Pairing of 10 active electrons in shells of a cubic grain: quasi-spin bounds

Above five frozen levels, the model keeps four levels at ε = 0, 3, 4, 5 (in model units), with room for Ω = 6, 3, 3, 3 time-reversed pairs. All 10 electrons are paired (seniority 0). With p_j pairs in level j, and S₊ = Σ S_j₊ creating a pair in any state,
H = 6 p₂ + 8 p₃ + 10 p₄ − G S₊S₋, G = 0.5.
Bound the lowest energy E in this sector.

Bounds are rounded outwards (lower ones down, upper ones up), and the terms that go into them to the safe side. Gaps come from the printed numbers, unless stated otherwise.

The levels are quasi-spins 3, 3/2, 3/2, 3/2, with S_j₊S_j₋ = p_j(Ω_j − p_j + 1). The Fermi sea p = (5, 0, 0, 0) gives E ≤ 0 − 0.5·(5·2) = −5. The total quasi-spin is ≤ 15/2, so its Casimir gives S₊S₋ ≤ 5·11 = 55 and E ≥ 0 − 0.5·55 = −27.5. The state φ that attains 55 fills each level to 1/3, and has energy (1/3)·72 − 27.5 ≤ −3.50.

Schur complement. The state φ draws 5 of 15 places without replacement, so its energy variance is (5·10/14)·[600/15 − (72/15)²] ≤ 60.572. Orthogonal to φ the quasi-spin is ≤ 13/2, so S₊S₋ ≤ 4·10 and H ≥ 0 − 0.5·40 = −20. The lower root of (−3.5 − E)(−20 − E) = 60.572 gives E ≥ −23.10.

Pair vibrations (RPA). Close the lowest level, with six pairs and energy 0. Let b = S_j₋/√Ω_j above and S_j₊/√Ω_j below. Then b†b is at most the number of excitations and [b, b†] ≤ 1, so Bogoliubov's sum of squares for true bosons, if stable, still bounds H from below. Give the bosons the coupling 0.23, and bound the other 0.27 of G by the Casimir. The modes solve
6/z + 3/(6 − z) + 3/(8 − z) + 3/(10 − z) = 1/0.23.
At z = 2.285 the left side is at most 2.6259 + 0.8076 + 0.5250 + 0.3889 < 1/0.23, so this chemical potential is stable, and the root below that is ≤ 2.285. Its shift from the closed level gives the zero-point energy, and the missing pair counts at the chemical potential, so E ≥ 0 − 2.285 − (2.285 − 0) − 0.27·55 ≥ −19.42.

Barta. No off-diagonal element of H is positive, so E is at least the least local energy Hψ/ψ of any ψ > 0. With the amplitude Π x_j^p_j on each placement of the 5 pairs, Hψ/ψ = Σ 2ε_j p_j − G[5 + (Σ p_j/x_j)(Σ (Ω_j − p_j) x_j)]. For x = 1, 0.44, 0.37, 0.32, the five lowest of the 44 fillings p and the highest are
(5, 0, 0, 0): 0 − 0.5·(5 + 5·4.39) ≥ −13.48
(0, 0, 3, 2): 44 − 0.5·(5 + 14.3582·7.64) ≥ −13.35
(0, 0, 2, 3): 46 − 0.5·(5 + 14.781·7.69) ≥ −13.34
(0, 2, 3, 0): 36 − 0.5·(5 + 12.654·7.4) ≥ −13.32
(0, 3, 2, 0): 34 − 0.5·(5 + 12.2236·7.33) ≥ −13.30
(2, 0, 0, 3): 30 − 0.5·(5 + 11.375·6.43) ≥ −9.08
So E ≥ −13.48.

Two-level pieces. Write H as a sum of three pieces, each with one step of the spectrum and a share of G, so that E is at least the sum of their minima. With q pairs above level k, a piece is tridiagonal in q, for two quasi-spins that Perron–Frobenius makes maximal.
k | piece | quasi-spins | q | lowest ≥
1 | 6 q − 0.395 S₊S₋ | 3, 9/2 | 0 to 5 | −9.183
2 | 2 q − 0.095 S₊S₋ | 9/2, 3 | 0 to 5 | −3.154
3 | 2 q − 0.01 S₊S₋ | 6, 3/2 | 0 to 3 | −0.406
Piece 1 has diagonal (−3.95, −2.295, 0.94, 5.755, 12.15, 20.125) and off-diagonal −0.395·(√90, √192, √252, √240, √150). Shifted by 9.183, its pivots are 5.23, 4.20, 3.00, 1.82, 0.805, 0.24 > 0.
Piece 2 has diagonal (−2.375, −0.85, 1.055, 3.34, 6.005, 9.05) and off-diagonal −0.095·(√150, √240, √252, √192, √90). Shifted by 3.154, its pivots are 0.779, 0.566, 0.383, 0.563, 6.08, 12 > 0.
Piece 3 has diagonal (−0.4, 1.61, 3.66, 5.75) and off-diagonal −0.01·(√120, 12, √90). Shifted by 0.406, its pivots are 0.00600, 0.0160, 3.17, 6.2 > 0.
Summing all three, E ≥ −12.75.

The projected BCS state (S₁₊ + 0.39 S₂₊ + 0.31 S₃₊ + 0.25 S₄₊)⁵|0⟩/5! has a squared norm of about 29.0, the t⁵ coefficient of (1 + t)⁶ (1 + 0.1521 t)³ (1 + 0.0961 t)³ (1 + 0.0625 t)³. It has ⟨p⟩ ≈ 3.84, 0.548, 0.364, 0.244 and, from unrounded values, Σ 2ε_j⟨p_j⟩ ≤ 8.6356 and ⟨S₊S₋⟩ ≥ 40.1121, so E ≤ 8.6356 − 0.5·40.1121 ≤ −11.420. Barta's least and greatest local energies Hψ/ψ for a converged ψ > 0 (44 components, 10 ms) give −11.451 ≤ E ≤ −11.450, with ⟨p⟩ ≈ 3.86, 0.537, 0.357, 0.250. That upper bound is a gain of 6.45 on the sea, of which this projected state misses 0.47%.

The column G = 0.5 gives the gap from each lower bound above to −11.450, as a share of that gain. The other two use their own gains, and retuned, unrounded bounds.
method | G = 0.125 | G = 0.5 | G = 2 | time
Casimir | 2408% | 249% | 32% | <1 ms
Schur | 2671% | 181% | 4.9% | <1 ms
bosons | 146% | 124% | 20% | 60 ms
Barta | 153% | 31% | 1.1% | 20 ms
two-level pieces | 36% | 20% | 0.87% | 30 ms